Boundary terms in a cluster bound for the Hubbard model on a chain with pentagons and four sites per cell at n = 1

Spin-½ electrons move on an infinite one-dimensional lattice with sites A, B, C and D in each cell. Each cell's bonds, with the far end's cell offset in brackets, are of five types:
  α: A–B
  β: B–D
  γ: C–D
  δ: A–C(1), C–A(1)
  ζ: B–B(1)
Coordination numbers are 3 for A and C, 4 for B, and 2 for D.

  H = −Σ_bonds t T_ij + Σ_sites U d_i,

with T_ij = Σ_σ (c†_iσ c_jσ + h.c.), n_i = n_i↑ + n_i↓ and d_i = n_i↑ n_i↓. Here t = 1 and U = 8. There is n = 1 electron per site, and e is the ground-state energy per site.

Take the clusters I = A0 B1 C1 D1 and II = A0 B0 D0 B1, with sites numbered 1 to 4 in that order. Sites are named by position, so B1 is site B of cell 1. Which equalities between the means of equivalent operators raise their lower bound on e most, once the weights of H's own terms are optimized?

Bounds are rounded outwards (lower ones down, upper ones up). Gaps and percentages come from the printed numbers.

Averaging a ground state over the lattice's symmetries keeps its energy and gives equivalent terms equal means. So if a cluster operator h has the same total coefficient, for each type of term, as one cell of H − μ Σ n_i, then 4e − 4μ = ⟨h⟩, which is at least the lowest level λ of h over all sectors of particle number and Sᶻ. Each bound has its own best μ, and a cluster's means refer to a mixture of the lowest states of h with the right density. Cluster I has the bonds β 24, γ 34, δ 13. Cluster II has the bonds α 12, β 23, ζ 24. Equal weights on all their symmetric copies give
  h on I = −0.5 T_24 − T_34 − 2 T_13 + 4(d_1 + d_4) + (8/3) d_2 + 8 d_3 − μ[0.5(n_1 + n_4) + (1/3) n_2 + n_3],
  h on II = −(T_12 + T_24) − 0.5 T_23 + 4(d_1 + d_3) + (8/3)(d_2 + d_4) − μ[0.5(n_1 + n_3) + (1/3)(n_2 + n_4)],
and, adding the two λ, e ≥ −1.0139 at μ ≈ 4.00. The largest sector has 36 states. Some of the means that should agree are (uncertified)
  d_1 in I 0.104, d_1 in II 0.063;
  d_2 in I 0.038, d_2 in II 0.137, d_4 in II 0.090;
  d_4 in I 0.053, d_3 in II 0.013;
  T_24 in I 1.017, T_23 in II 0.373.
The optimized weights, at μ = 4, round to
  h on I = −0.17 T_24 − T_34 − 2 T_13 + 6.57 d_1 − 0.08 d_2 + 8 d_3 + 4.45 d_4 − 3.28 n_1 + 0.04 n_2 − 4 n_3 − 2.22 n_4.
  h on II = −T_12 − 0.83 T_23 − T_24 + 1.43 d_1 + 8.26 d_2 − 0.18 d_4 + 3.55 d_3 − 0.72 n_1 − 4.13 n_2 + 0.09 n_4 − 1.78 n_3.
With 0, 1, 2, … electrons the lowest levels are about 0.00, −5.84, −9.60, −11.474, −11.473, −11.474, −9.59, −5.82, 0.02 on I; 0.00, −4.81, −7.00, −7.94, −8.032, −7.94, −7.01, −4.83, −0.02 on II. The proved minima give e ≥ [−11.4739 − 8.0319 + 4 × 4]/4 ≥ −0.8765. A separate certificate, not shown, has less rounded coefficients, and its own minima over all particle numbers give −0.8764.

Upper bounds come from trial states. Uncorrelated sites, filled at random so as to minimize just the on-site terms, have energy 0. A Hartree–Fock state (local spins up to 0.47, a net spin of 0.05 per site) gives e ≤ −0.3330. Matrix-product states of bond dimension 16, 40 and 100 give e ≤ −0.3684, −0.3950 and −0.4037. A gap is the distance from a lower bound to −0.4037, relative to the energy 0.4037 gained over the uncorrelated sites.

If operators F and G are equivalent in the lattice, a multiple of F − G may be added to h, and the best one forces ⟨F⟩ = ⟨G⟩. We write S_i for the spin at i, P_ij = c†_i↑ c†_i↓ c_j↓ c_j↑ + h.c., X_ij = Σ_σ (c†_iσ c_jσ + h.c.) n_i,−σ and Y_ij = Σ_σ (c†_iσ c_jσ + h.c.)(n_i,−σ − n_j,−σ)². For the five types of operator whose means disagree most, among simple ones on up to three orbitals, imposing just the most violated relation gives
  S_2·S_3 in II − S_2·S_4 in I, with mean 0.398: e ≥ −0.8616;
  S_1·S_4 in II − S_1·S_2 in I, with mean 0.281: e ≥ −0.8417;
  X_14 in II − X_12 in I, with mean 0.190: e ≥ −0.8674;
  X_41 in II − X_21 in I, with mean 0.144: e ≥ −0.8715;
  T_14 in II − T_12 in I, with mean 0.127: e ≥ −0.8739.
Each step below makes such trials and keeps the best, reoptimizing all coefficients. An arrow is a translation, and ~ another symmetry.
step | F | G | their sites | ⟨F⟩, ⟨G⟩ before | both after | lower bound | its rise as a share of the starting gap
1 | S_1·S_4 in II | S_1·S_2 in I | A0 B1 → A0 B1 | 0.174, −0.107 | 0.030 | −0.8417 | 7.3%
2 | P_12 in I | P_14 in II | A0 B1 → A0 B1 | 0.001, −0.081 | −0.005 | −0.8298 | 2.5%
3 | S_2·S_3 in II | S_2·S_4 in I | B0 D0 → B1 D1 | −0.226, −0.437 | −0.235 | −0.8253 | 1.0%
4 | Y_24 in I | Y_23 in II | B1 D1 → B0 D0 | 0.519, 0.429 | 0.443 | −0.8199 | 1.1%
5 | n_1 n_2 in I | n_1 n_4 in II | A0 B1 → A0 B1 | 0.998, 0.969 | 0.993 | −0.8185 | 0.3%
6 | X_14 in II | X_12 in I | A0 B1 → A0 B1 | 0.017, −0.042 | −0.027 | −0.8180 | 0.1%
7 | Y_12 in I | Y_14 in II | A0 B1 → A0 B1 | −0.035, −0.049 | −0.038 | −0.8180 | 0%
8 | T_14 in II | T_12 in I | A0 B1 → A0 B1 | −0.049, −0.071 | −0.058 | −0.8177 | 0.1%

At step 2 the largest mismatch, 0.221 between X_14 in II and X_12 in I, would have gained 0.0042, against 0.0119 for the one kept.

Optimizing the weights of H's terms imposes 9 relations and gives −0.8764. Whole families add to that:
family | more relations | lower bound | share of that gap closed
+ S_i·S_j | 2 | −0.8378 | 8.2%
+ P_ij | 2 | −0.8599 | 3.5%
+ n_i n_j | 2 | −0.8614 | 3.2%
+ X_ij | 5 | −0.8627 | 2.9%
+ n_i d_j | 5 | −0.8647 | 2.5%
+ Y_ij | 2 | −0.8661 | 2.2%
+ d_i d_j | 2 | −0.8723 | 0.9%
+ T_ij | 1 | −0.8739 | 0.5%
+ the families on up to two orbitals together | 21 | −0.8167 | 13%
The single families' largest mismatches at the optimized weights are S_2·S_3 in II −0.156 against S_2·S_4 in I −0.554; P_12 in I 0.001 against P_14 in II −0.082; n_1 n_2 in I 0.999 against n_1 n_4 in II 0.918; X_14 in II 0.127 against X_12 in I −0.063; n_2 d_1 in I 0.082 against n_4 d_1 in II 0.042; Y_24 in I 0.486 against Y_23 in II 0.384; d_1 d_2 in I 0.009 against d_1 d_4 in II 0.000; T_14 in II 0.000 against T_12 in I −0.127.
The last row took 0.4 s from a warm start, and the eight chosen relations reach 98% of its gain over their starting point.

The gap 0.4130 of the best bound splits among the terms of H by the difference of their uncertified means:
term | coefficient per site | mean in the bound | in the best trial state | part of the gap
d_i on A | 2 | 0.0843 | 0.0472 | −0.074
d_i on B | 2 | 0.1089 | 0.0510 | −0.116
d_i on C | 2 | 0.0858 | 0.0442 | −0.083
d_i on D | 2 | 0.0298 | 0.0377 | 0.016
T_ij on α bonds | −0.25 | 0.9508 | 0.5274 | 0.106
T_ij on β bonds | −0.25 | 0.5405 | 0.7235 | −0.046
T_ij on γ bonds | −0.25 | 0.3401 | 0.4884 | −0.037
T_ij on δ bonds | −0.5 | 1.4403 | 0.5201 | 0.460
T_ij on ζ bonds | −0.25 | 1.0245 | 0.2762 | 0.187

Result: −0.8167 ≤ e ≤ −0.4037, a gap of 102%. The lower bound comes from adding the families on up to two orbitals together, by a separate certificate that is not shown. The best mean-field energy found, −0.3330, is too high by 0.0707 to 0.4837.